A lower bound worked in full for HBN⁻, (4e, 4o)

The model geometry is linear, with these bond lengths in Å: B–N 1.26; B–H 1.20. H is the Coulomb Hamiltonian of 4 electrons in the 4 natural orbitals of a ¹A₁ CASSCF/cc-pVDZ solution, with 5 inner orbitals (5 a₁) kept full.

Orbitals (C2v labels; main atomic weights):
1 (b₁), 2 (b₂): π(B–N); N 2p 58%, B 2p 41%
3 (b₁), 4 (b₂): π*(B–N); B 2p 56%, N 2p 41%

With E_pq = Σ_σ a†_pσ a_qσ, and leaving out the constant energy of the nuclei and inner orbitals, H = Σ h_pq E_pq + ½ Σ (pq|rs)(E_pq E_rs − δ_qr E_ps). The integrals below, rounded to whole millihartrees (mEh), define this finite model, whose lower bounds say nothing about the continuum. Those not related to them by permutation symmetry are zero.
h₁₁ = −1423, h₂₂ = −1423, h₃₃ = −1048, h₄₄ = −1048, h₁₃ = −265, h₂₄ = 265
(11|11) = 475, (22|22) = 475, (33|33) = 481, (44|44) = 481, (11|22) = 436, (11|33) = 464, (11|44) = 430, (22|33) = 430, (22|44) = 464, (33|44) = 443
(12|12) = 20, (13|13) = 139, (14|14) = 13, (23|23) = 13, (24|24) = 139, (34|34) = 19
(11|13) = 97, (11|24) = −86, (12|14) = −5, (12|23) = 5, (12|34) = −17, (13|22) = 86, (13|24) = −112, (13|33) = 92, (13|44) = 82, (14|23) = −13, (14|34) = 5, (22|24) = −97, (23|34) = −5, (24|33) = −82, (24|44) = −92

Enclose its lowest singlet energy E by a trial state and a certificate short enough to check.

Energy bounds are rounded outwards (lower ones down, upper ones up), and floors on eigenvalues and the certificate's constant are rounded down. Gaps come from the printed energies.

The determinant Φ with occupations |2200⟩ has E₀ = 2h₁₁ + 2h₂₂ + (11|11) + (22|22) + 4(11|22) − 2(12|12) = −3038. These orthogonal functions have its spin:
E₃₁E₄₂Φ, with squared norm 4 and coupling to Φ 4(13|24) − 2(14|23) = −422
E₃₁²Φ/2, with coupling to Φ (13|13) = 139, lies −2h₁₁ + 2h₃₃ − (11|11) + (33|33) − 4(11|22) + 4(22|33) + 2(12|12) − 2(23|23) = 746 above it
E₄₂²Φ/2, with coupling to Φ (24|24) = 139
E₃₁²E₄₂²Φ/4, with coupling to Φ 0
On Φ and these, H − E₀ has the lower triangle [0; −422, 4034; 139, −414, 746; 139, −414, 0, 746; 0, −422, 139, 139, 1542]. The coefficients 1, 0.08, −0.14, −0.14, 0.04 give E ≤ −3038 − 75.0992/1.0664 ≤ −3108.42. Full CI, which is numerically exact, gives E ≤ −3110.455, so the correlation energy E₀ − E is 72.455 mEh.

On 4 electrons, H is a sum over pairs of K = (h + h′)/3 + v, where h and h′ act on the pair's two electrons and v is their repulsion. A singlet has on average 3 singlet and 3 triplet pairs. Each costs at least K's lowest eigenvalue for its spin (the D condition). The normalized pair 11 has 2×(−1423)/3 + 475 = −473.7, and 12 has (−1423 − 1423)/3 + 436 ± 20. Here are K's blocks, as rounded lower triangles, each with a floor on its eigenvalues that was proved by exact elimination.
Singlet 11, 13, 22, 24, 33, 44: [−473.7; 12.3, −220.7; 20.0, 7.1, −473.7; −7.1, −30.0, −12.3, −220.7; 139.0, 5.2, 13.0, −7.1, −217.7; 13.0, 7.1, 139.0, −5.2, 19.0, −217.7] ≥ −545.3
Singlet 12, 14, 23, 34: [−492.7; −2.7, −380.7; 2.7, −129.0, −380.7; −125.0, −1.3, 1.3, −236.7] ≥ −543.7
Triplet 12, 14, 23, 34: [−532.7; 7.3, −406.7; 7.3, 95.0, −406.7; −99.0, −11.3, −11.3, −274.7] ≥ −566.4
Triplet 13, 24: [−498.7; −4.0, −498.7] ≥ −502.7
So E ≥ −3×545.3 − 3×566.4 = −3335.1, a gap of 310% of the correlation energy.

Holes give the Q condition. The full shell has the Fock elements F₁₁ = −1423 + 475 + 2×436 − 20 + 2×464 − 139 + 2×430 − 13 = 1540, F₂₂ = −1423 + 475 + 2×436 − 20 + 2×430 − 13 + 2×464 − 139 = 1540, F₃₃ = −1048 + 481 + 2×464 − 139 + 2×430 − 13 + 2×443 − 19 = 1936, F₄₄ = −1048 + 481 + 2×430 − 13 + 2×464 − 139 + 2×443 − 19 = 1936, F₁₃ = 250 and F₂₄ = −250, and the energy tr(h + F) = 2010. Its 4 holes have −F for h and the same repulsion, and form 3 singlet and 3 triplet pairs.
Singlet 11, 13, 22, 24, 33, 44: [−551.7; 19.3, −555.7; 20.0, 7.1, −551.7; −7.1, −30.0, −19.3, −555.7; 139.0, 12.3, 13.0, −7.1, −809.7; 13.0, 7.1, 139.0, −12.3, 19.0, −809.7] ≥ −880.2
Singlet 12, 14, 23, 34: [−570.7; −7.7, −715.7; 7.7, −129.0, −715.7; −125.0, 3.7, −3.7, −828.7] ≥ −879.4
Triplet 12, 14, 23, 34: [−610.7; 2.3, −741.7; 2.3, 95.0, −741.7; −99.0, −6.3, −6.3, −866.7] ≥ −900.8
Triplet 13, 24: [−833.7; −4.0, −833.7] ≥ −837.7
So E ≥ 2010 − 3×880.2 − 3×900.8 = −3333.0, a gap of 307%.

Subtracting squares first does better. Let γ_pq = ⟨E_pq⟩ and Γ_pq,rs = Σ_στ ⟨a†_pσ a†_qτ a_sτ a_rσ⟩ = Γ_qp,sr = Γ_rs,pq in a real state, so that ⟨H⟩ = Σ h_pq γ_pq + ½ Σ (pr|qs) Γ_pq,rs. ‖B‖² is ⟨B†B⟩ summed over any spin components, P†_pq = a†_p↑a†_q↓ + a†_q↑a†_p↓ (one term if p = q), and σ_pq = a†_p σ a_q with Pauli's matrices.
s₁ = ‖E₂₄ − 0.95E₁₃ − 0.3E₃₁ + 0.29E₄₂‖² = 0.09γ₁₁ + 0.0841γ₂₂ + 0.9025γ₃₃ + γ₄₄ + 0.9925Γ₁₃,₃₁ + 1.0841Γ₂₄,₄₂ + 0.57Γ₁₁,₃₃ − 1.151Γ₁₂,₃₄ − 2.074Γ₁₄,₃₂ + 0.58Γ₂₂,₄₄
s₂ = ‖E₂₁ − 0.75E₄₃ + 0.67E₁₄ + 0.66E₂₃‖² = γ₁₁ + 0.9981γ₃₃ + 0.4489γ₄₄ + 1.32γ₁₃ + Γ₁₂,₂₁ + 0.4489Γ₁₄,₄₁ + 0.4356Γ₂₃,₃₂ + 0.5625Γ₃₄,₄₃ + 1.34Γ₁₁,₂₄ + 1.32Γ₁₂,₂₃ + 0.8844Γ₁₃,₄₂ − 1.005Γ₁₃,₄₄ − 1.5Γ₁₄,₂₃ − 0.99Γ₂₃,₃₄
s₃ = ‖P†₂₂ + 0.24P†₁₁ + 0.17P†₄₄ + 0.07P†₃₃‖² = 1.0914 − 0.0576γ₁₁ − γ₂₂ − 0.0049γ₃₃ − 0.0289γ₄₄ + 0.0288Γ₁₁,₁₁ + 0.5Γ₂₂,₂₂ + 0.00245Γ₃₃,₃₃ + 0.01445Γ₄₄,₄₄ + 0.24Γ₁₁,₂₂ + 0.0168Γ₁₁,₃₃ + 0.0408Γ₁₁,₄₄ + 0.07Γ₂₂,₃₃ + 0.17Γ₂₂,₄₄ + 0.0119Γ₃₃,₄₄
s₄ = ‖E₁₂ − 0.58E₃₄ − 0.23E₁₄‖² = γ₂₂ + 0.3893γ₄₄ − 0.46γ₂₄ + Γ₁₂,₂₁ + 0.0529Γ₁₄,₄₁ + 0.3364Γ₃₄,₄₃ − 0.46Γ₁₂,₄₁ − 1.16Γ₁₄,₂₃ + 0.2668Γ₁₄,₄₃
s₅ = ‖P†₁₁ − 0.3P†₂₄ + 0.17P†₃₃ + 0.14P†₁₃‖² = 1.2481 − 1.0196γ₁₁ − 0.09γ₂₂ − 0.0485γ₃₃ − 0.09γ₄₄ − 0.3276γ₁₃ + 0.5Γ₁₁,₁₁ + 0.0196Γ₁₃,₁₃ + 0.0196Γ₁₃,₃₁ + 0.09Γ₂₄,₂₄ + 0.09Γ₂₄,₄₂ + 0.01445Γ₃₃,₃₃ + 0.28Γ₁₁,₁₃ − 0.6Γ₁₁,₂₄ + 0.17Γ₁₁,₃₃ − 0.084Γ₁₃,₂₄ + 0.0476Γ₁₃,₃₃ − 0.084Γ₁₃,₄₂ − 0.102Γ₂₄,₃₃
s₆ = ‖σ₂₂ + 0.71σ₂₄‖² = 3γ₂₂ + 1.5123γ₄₄ + 4.26γ₂₄ − 3Γ₂₂,₂₂ − 1.0082Γ₂₄,₂₄ − 0.5041Γ₂₄,₄₂ − 4.26Γ₂₂,₂₄
s₇ = ‖E₁₃ + 0.96E₂₄ + 0.01E₃₁ − 0.01E₄₂‖² = 0.0001γ₁₁ + 0.0001γ₂₂ + γ₃₃ + 0.9216γ₄₄ + 1.0001Γ₁₃,₃₁ + 0.9217Γ₂₄,₄₂ + 0.02Γ₁₁,₃₃ − 0.0008Γ₁₂,₃₄ + 1.9198Γ₁₄,₃₂ − 0.0192Γ₂₂,₄₄
s₈ = ‖P†₁₁ − 0.26P†₂₂ + 0.16P†₃₃ + 0.01P†₄₄‖² = 1.0933 − γ₁₁ − 0.0676γ₂₂ − 0.0256γ₃₃ − 0.0001γ₄₄ + 0.5Γ₁₁,₁₁ + 0.0338Γ₂₂,₂₂ + 0.0128Γ₃₃,₃₃ + 0.00005Γ₄₄,₄₄ − 0.26Γ₁₁,₂₂ + 0.16Γ₁₁,₃₃ + 0.01Γ₁₁,₄₄ − 0.0416Γ₂₂,₃₃ − 0.0026Γ₂₂,₄₄ + 0.0016Γ₃₃,₄₄
s₉ = ‖E₂₃ − 0.66E₁₄ − 0.2E₂₁ + 0.02E₄₃‖² = 0.04γ₁₁ + 1.0004γ₃₃ + 0.4356γ₄₄ − 0.4γ₁₃ + 0.04Γ₁₂,₂₁ + 0.4356Γ₁₄,₄₁ + Γ₂₃,₃₂ + 0.0004Γ₃₄,₄₃ + 0.264Γ₁₁,₂₄ − 0.4Γ₁₂,₂₃ − 1.32Γ₁₃,₄₂ − 0.0264Γ₁₃,₄₄ − 0.008Γ₁₄,₂₃ + 0.04Γ₂₃,₃₄
s₁₀ = ‖E₁₄ + 0.29E₁₂ + 0.11E₃₄‖² = 0.0841γ₂₂ + 1.0121γ₄₄ + 0.58γ₂₄ + 0.0841Γ₁₂,₂₁ + Γ₁₄,₄₁ + 0.0121Γ₃₄,₄₃ + 0.58Γ₁₂,₄₁ + 0.0638Γ₁₄,₂₃ + 0.22Γ₁₄,₄₃

In ⟨H⟩ − 169.8s₁ − 18s₂ − 96s₃ − 43.8s₄ − 70s₅ − 3.6s₆ − 44s₇ − 20s₈ − 33s₉ − 11.5s₁₀, these coefficients change:
constant: −1.0914×96 − 1.2481×70 − 1.0933×20 ≥ −214.01
γ₁₁: −1423 − 0.09×169.8 − 18 + 0.0576×96 + 1.0196×70 − 0.0001×44 + 20 − 0.04×33 ≈ −1360.7
γ₂₂: −1423 − 0.0841×169.8 + 96 − 43.8 + 0.09×70 − 3×3.6 − 0.0001×44 + 0.0676×20 − 0.0841×11.5 ≈ −1389.2
γ₃₃: −1048 − 0.9025×169.8 − 0.9981×18 + 0.0049×96 + 0.0485×70 − 44 + 0.0256×20 − 1.0004×33 ≈ −1291.85
γ₄₄: −1048 − 169.8 − 0.4489×18 + 0.0289×96 − 0.3893×43.8 + 0.09×70 − 1.5123×3.6 − 0.9216×44 + 0.0001×20 − 0.4356×33 − 1.0121×11.5 ≈ −1305.86
γ₁₃: −530 − 1.32×18 + 0.3276×70 + 0.4×33 ≈ −517.63
γ₂₄: 530 + 0.46×43.8 − 4.26×3.6 − 0.58×11.5 ≈ 528.14
Γ₁₁,₁₁: 237.5 − 0.0288×96 − 0.5×70 − 0.5×20 ≈ 189.74
Γ₁₂,₂₁: 20 − 18 − 43.8 − 0.04×33 − 0.0841×11.5 ≈ −44.09
Γ₁₃,₁₃: 464 − 0.0196×70 ≈ 462.63
Γ₁₃,₃₁: 139 − 0.9925×169.8 − 0.0196×70 − 1.0001×44 ≈ −74.9
Γ₁₄,₄₁: 13 − 0.4489×18 − 0.0529×43.8 − 0.4356×33 − 11.5 ≈ −23.27
Γ₂₂,₂₂: 237.5 − 0.5×96 + 3×3.6 − 0.0338×20 ≈ 199.62
Γ₂₃,₃₂: 13 − 0.4356×18 − 33 ≈ −27.84
Γ₂₄,₂₄: 464 − 0.09×70 + 1.0082×3.6 ≈ 461.33
Γ₂₄,₄₂: 139 − 1.0841×169.8 − 0.09×70 + 0.5041×3.6 − 0.9217×44 ≈ −90.12
Γ₃₃,₃₃: 240.5 − 0.00245×96 − 0.01445×70 − 0.0128×20 ≈ 239
Γ₃₄,₄₃: 19 − 0.5625×18 − 0.3364×43.8 − 0.0004×33 − 0.0121×11.5 ≈ −6.01
Γ₄₄,₄₄: 240.5 − 0.01445×96 − 0.00005×20 ≈ 239.11
Γ₁₁,₁₃: 194 − 0.28×70 = 174.4
Γ₁₁,₂₂: 20 − 0.24×96 + 0.26×20 = 2.16
Γ₁₁,₂₄: −10 − 1.34×18 + 0.6×70 − 0.264×33 ≈ −0.83
Γ₁₁,₃₃: 139 − 0.57×169.8 − 0.0168×96 − 0.17×70 − 0.02×44 − 0.16×20 ≈ 24.62
Γ₁₁,₄₄: 13 − 0.0408×96 − 0.01×20 ≈ 8.88
Γ₁₂,₂₃: 10 − 1.32×18 + 0.4×33 = −0.56
Γ₁₂,₃₄: −224 + 1.151×169.8 + 0.0008×44 ≈ −28.53
Γ₁₂,₄₁: −10 + 0.46×43.8 − 0.58×11.5 ≈ 3.48
Γ₁₃,₂₄: −34 + 0.084×70 = −28.12
Γ₁₃,₃₃: 184 − 0.0476×70 ≈ 180.67
Γ₁₃,₄₂: −26 − 0.8844×18 + 0.084×70 + 1.32×33 ≈ 7.52
Γ₁₃,₄₄: 10 + 1.005×18 + 0.0264×33 ≈ 28.96
Γ₁₄,₂₃: −34 + 1.5×18 + 1.16×43.8 + 0.008×33 − 0.0638×11.5 ≈ 43.34
Γ₁₄,₃₂: −224 + 2.074×169.8 − 1.9198×44 ≈ 43.69
Γ₁₄,₄₃: 10 − 0.2668×43.8 − 0.22×11.5 ≈ −4.22
Γ₂₂,₂₄: −194 + 4.26×3.6 ≈ −178.66
Γ₂₂,₃₃: 13 − 0.07×96 + 0.0416×20 ≈ 7.11
Γ₂₂,₄₄: 139 − 0.58×169.8 − 0.17×96 + 0.0192×44 + 0.0026×20 ≈ 25.09
Γ₂₃,₃₄: −10 + 0.99×18 − 0.04×33 = 6.5
Γ₂₄,₃₃: −10 + 0.102×70 = −2.86
Γ₃₃,₄₄: 19 − 0.0119×96 − 0.0016×20 ≈ 17.83
Sharing each, unrounded, among its equal moments gives new integrals, and a new K.
Singlet 11, 13, 22, 24, 33, 44: [−527.67; 1.31, −496.46; 2.16, 7.07, −526.89; −0.59, −10.30, −1.85, −527.15; 24.62, 5.75, 7.11, −2.02, −383.24; 8.88, 20.48, 25.09, −5.62, 17.83, −392.35] ≥ −532.03
Singlet 12, 14, 23, 34: [−524.72; 3.76, −482.13; −0.55, 43.52, −491.52; −27.26, −6.38, 9.27, −428.91] ≥ −532.03
Triplet 12, 14, 23, 34: [−436.55; 0.28, −435.58; −0.01, −0.18, −435.84; −1.26, −2.16, −2.77, −416.89] ≥ −436.71
Triplet 13, 24: [−346.65; −17.82, −346.90] ≥ −364.60
So E ≥ −214.01 − 3×532.03 − 3×436.71 = −3120.23, a gap of 13%, and with the short trial state −3120.23 ≤ E ≤ −3108.42.

What each square buys, with the weights optimized afresh each time:
square | E ≥ with those up to it | E ≥ with all but it
s₁ | −3172.2 | −3316
s₂ | −3169.3 | −3133.2
s₃ | −3141.8 | −3162.5
s₄ | −3140.2 | −3141.8
s₅ | −3130.0 | −3130.3
s₆ | −3127.3 | −3126.7
s₇ | −3123.7 | −3126.1
s₈ | −3122.7 | −3122.8
s₉ | −3120.8 | −3122.6
s₁₀ | −3119.8 | −3120.8

A semidefinite program over all squares of aa, a†a† and a†a (DQG) certifies −3112.88 (a gap of 3.3%, in 0.03 s). Adding T1 and T2′, the sums of two squares of cubic operators whose three-electron terms cancel, gives −3111.183 (a gap of 1.0%, in 0.07 s).